Four spin-½ fermions in a triple well, in one dimension

Four spin-½ fermions (ħ = m = 1) move in the continuum on the whole line, in the potential v(x) = −4 exp(−(x + 3)²) − 4 exp(−x²) − 4 exp(−(x − 3)²). They have the Gaussian repulsion w(r) = 2 exp(−r²). E is the lowest singlet, and E′ the lowest triplet.

Bounds, including those on v and orbital energies, are rounded outwards (lower ones down, upper ones up). Gaps come from the printed numbers.

Cutting the line at ±12 with Neumann conditions can only lower E, and v ≥ −0.001 outside. With one, two, three or four particles out there, their repulsion dropped and the rest bounded as below, the energy is at least −8.332 − 0.001 = −8.333, −5.609 − 2 × 0.001 = −5.611, −2.830 − 3 × 0.001 = −2.833 or −4 × 0.001 = −0.004. So a lower bound for |x| < 12 holds on the whole line, up to −8.333.

Inside the cuts, orbitals 1 to 6 have energies of at least −2.830, −2.786, −2.746, −1.086, −0.828, −0.484. Dropping w gives E ≥ −2 × 2.830 − 2 × 2.786 = −11.232.

A preliminary trial state gives E ≤ −9.77. Bazley's inequality w ≥ P[P(w + c)⁻¹P]⁻¹P − c holds for any projection P and shift c > 0. If P keeps the orbital products with energy under the cutoff −9.77 + 6c, all others stay at or above −9.77, and a finite matrix gives the bound. Projected singly, the pairs in the orbitals (1,1,2,2), even or odd under exchange, would trade means for harmonic means:
pair | number | ⟨w⟩ | 1/⟨1/(w + 0.05)⟩ − 0.05
(1,1) even | 1 | 0.578 | 0.040
(1,2) odd | 3 | 0.3185 − 0.3086 ≈ 0.0099 | 0.0026
(1,2) even | 1 | 0.3185 + 0.3086 ≈ 0.6271 | 0.0453
(2,2) even | 1 | 0.708 | 0.045
First order is about −11.232 + 0.578 + 3 × 0.0099 + 0.6271 + 0.708 ≈ −9.289. The cutoff −9.47 keeps nine singlets and gives −10.320. The best trial state's main configurations in the first eight orbitals have these uncertified weights.
orbitals | energy | in that matrix's lowest state | in the best trial state
(1,1,2,2) | −2 × 2.830 − 2 × 2.786 = −11.232 | 0.4886 | 0.6380
(1,1,3,3) | −2 × 2.830 − 2 × 2.746 = −11.152 | 0.3727 | 0.2018
(2,2,3,3) | −2 × 2.786 − 2 × 2.746 = −11.064 | 0.0015 | 0.0761
(1,2,2,3) | −2.830 − 2 × 2.786 − 2.746 = −11.148 | 0.1372 | 0.0495
(1,1,2,6) | −2 × 2.830 − 2.786 − 0.484 = −8.930 | left out | 0.0024
(1,1,3,5) | −2 × 2.830 − 2.746 − 0.828 = −9.234 | left out | 0.0020
(1,2,3,4) | −2.830 − 2.786 − 2.746 − 1.086 = −9.448 | left out | 0.0019
all others | – | under 0.0005 | 0.0283

Rayleigh–Ritz with walls at ±12 gives upper bounds, and gaps are relative to w's effect, 1.41.
c | cutoff | Neumann states | lower | upper | gap | time
0.05 | −9.47 | 9 | −10.32 | −9.72 | 43% | 40 ms
0.2 | −8.57 | 30 | −10.09 | −9.74 | 25% | 40 ms
0.5 | −6.77 | 157 | −9.892 | −9.811 | 5.7% | 0.096 s
0.7 | −5.57 | 410 | −9.856 | −9.819 | 2.6% | 0.19 s
1 | −3.77 | 1307 | −9.836 | −9.824 | 0.85% | 1.4 s
So −9.836 ≤ E ≤ −9.824. Removing particles in turn (the least spin is lowest, by Lieb–Mattis) leaves three particles in [−8.33137, −8.33097], costing 1.49263 to 1.50503, then two particles in [−5.60815, −5.60814], costing 2.72282 to 2.72323, then one particle in [−2.82985, −2.82984], costing 2.77829 to 2.77831.

The same method encloses the other states.
state | bound without w (inside the cuts) | main orbitals and weight | lower | upper | minus E
lowest triplet | −11.192 | (1,1,2,3), 96% | −9.851 | −9.812 | [−0.027, 0.024]
lowest quintet | −9.448 | (1,2,3,4), 97% | −8.779 | −8.750 | [1.045, 1.086]

Other repulsions give:
w | E | E′ − E (≥ 0 by Lieb–Mattis)
0.2 exp(−r²) | [−11.06140, −11.06078] | [0.01438, 0.01670]
0.5 exp(−r²) | [−10.8454, −10.8373] | [0.0007, 0.0169]
exp(−r²) | [−10.503, −10.483] | [0, 0.027]
3 exp(−r²) | [−9.260, −9.225] | [0, 0.056]